The band edge of a layered potential

(a) A particle on the line has H = −d²/dx² + V (ħ²/2m = 1). V is periodic, and each period has layers of widths w = (1, 1, 1) and heights h = (0, 16, 1). Enclose the bottom E₀ of the spectrum.
(b) As in (a), with h = (0, 16, 3).
(c) As in (a), with h = (0, 16, 8).

Bounds are rounded outwards (lower ones down, upper ones up), the free gap is rounded down, and the rank-one test's sum is rounded up. Percentages come from the rounded numbers as printed.

(a) The bottom belongs to a periodic function, and H ≥ V + W′ − W² for any W. The mean of V is μ = (16 + 1)/3 = 17/3, an upper bound. With W′ = μ − V, W passes the interfaces at 0, 17/3, −14/3, 0 plus a constant, so centring it gives E₀ ≥ 17/3 − (31/6)² = −757/36 > −21.03, no better than min V.

On one period −d²/dx² ≥ Δ(1 − |1⟩⟨1|), with Δ ≤ 4π²/(Σw)², the free gap, and |1⟩ the normalized constant. By Cauchy–Schwarz, H ≥ E if E < Δ and Σw/(h + Δ − E) ≤ Σw/Δ. Here 4π²/9 > 13/3 = Δ, and E = 8/5 passes the rank-one test: 15/41 + 15/281 + 15/56 ≤ 0.6871 ≤ 9/13. So E₀ ≥ 8/5 = 1.6.

For an upper bound let g be periodic with mean zero and g″ = V − μ, so that ∫Vg = −∫g′². At depth t in each layer, the first-order correction is
  g = 31/18 + t/3 − 17t²/6: ∫g′² = 241/27, ∫g² = 787/540
  g = −7/9 − 16t/3 + 31t²/6: ∫g′² = 241/27, ∫g² = 187/60
  g = −17/18 + 5t − 7t²/3: ∫g′² = 241/27, ∫g² = 221/180
In all ∫g′² = 241/9, ∫g² = 3133/540 and ∫(V − μ)g² = 7378/405. So 1 + (2/5)g gives E₀ ≤ 17/3 + (−3856/225 + 29512/10125)/(3 + 3133/3375) = 13563/6629 < 2.05.

So 1.60 ≤ E₀ ≤ 2.05, a gap of 12% of the depth below V's mean (3.67). Numerically (uncertified) E₀ ≈ 1.993. On the same scale the lower bounds −21.03 and 1.60 miss it by 627% and 11%, and the upper bounds 5.67 and 2.05 by 100% and 1.6%.

(b) The mean of V is μ = (16 + 3)/3 = 19/3, an upper bound. With W′ = μ − V, W passes the interfaces at 0, 19/3, −10/3, 0 plus a constant, so centring it gives E₀ ≥ 19/3 − (29/6)² = −613/36 > −17.03, no better than min V.

Here 4π²/9 > 13/3 = Δ, and E = 2 passes the rank-one test: 3/7 + 3/55 + 3/16 ≤ 0.671 ≤ 9/13. So E₀ ≥ 2.

At depth t in each layer, the first-order correction is
  g = 29/18 + t − 19t²/6: ∫g′² = 217/27, ∫g² = 281/180
  g = −5/9 − 16t/3 + 29t²/6: ∫g′² = 217/27, ∫g² = 1483/540
  g = −19/18 + 13t/3 − 5t²/3: ∫g′² = 217/27, ∫g² = 11/12
In all ∫g′² = 217/9, ∫g² = 2821/540 and ∫(V − μ)g² = 1102/81. So 1 + (1/2)g gives E₀ ≤ 19/3 + (−217/12 + 551/162)/(3 + 2821/2160) = 383/131 < 2.93.

So 2.00 ≤ E₀ ≤ 2.93, a gap of 25% of the depth below V's mean (3.65). Numerically (uncertified) E₀ ≈ 2.687. On the same scale the lower bounds −17.03 and 2.00 miss it by 540% and 19%, and the upper bounds 6.34 and 2.93 by 100% and 6.7%.

(c) The mean of V is μ = (16 + 8)/3 = 8, an upper bound. With W′ = μ − V, W passes the interfaces at 0, 8, 0, 0 plus a constant, so centring it gives E₀ ≥ 8 − 4² = −8, no better than min V.

Here 4π²/9 > 13/3 = Δ, and E = 7/3 passes the rank-one test: 1/2 + 1/18 + 1/10 ≤ 0.656 ≤ 9/13. So E₀ ≥ 7/3 > 2.33.

At depth t in each layer, the first-order correction is
  g = 4/3 + 8t/3 − 4t²: ∫g′² = 64/9, ∫g² = 272/135
  g = 4t² − 16t/3: ∫g′² = 64/9, ∫g² = 272/135
  g = 8t/3 − 4/3: ∫g′² = 64/9, ∫g² = 16/27
In all ∫g′² = 64/3, ∫g² = 208/45 and ∫(V − μ)g² = 0. So 1 + (1/2)g gives E₀ ≤ 8 + (−16)/(3 + 52/45) = 776/187 < 4.15.

So 2.33 ≤ E₀ ≤ 4.15, a gap of 42% of the depth below V's mean (4.37). Numerically (uncertified) E₀ ≈ 3.626. On the same scale the lower bounds −8.00 and 2.33 miss it by 266% and 30%, and the upper bounds 8.00 and 4.15 by 100% and 12%.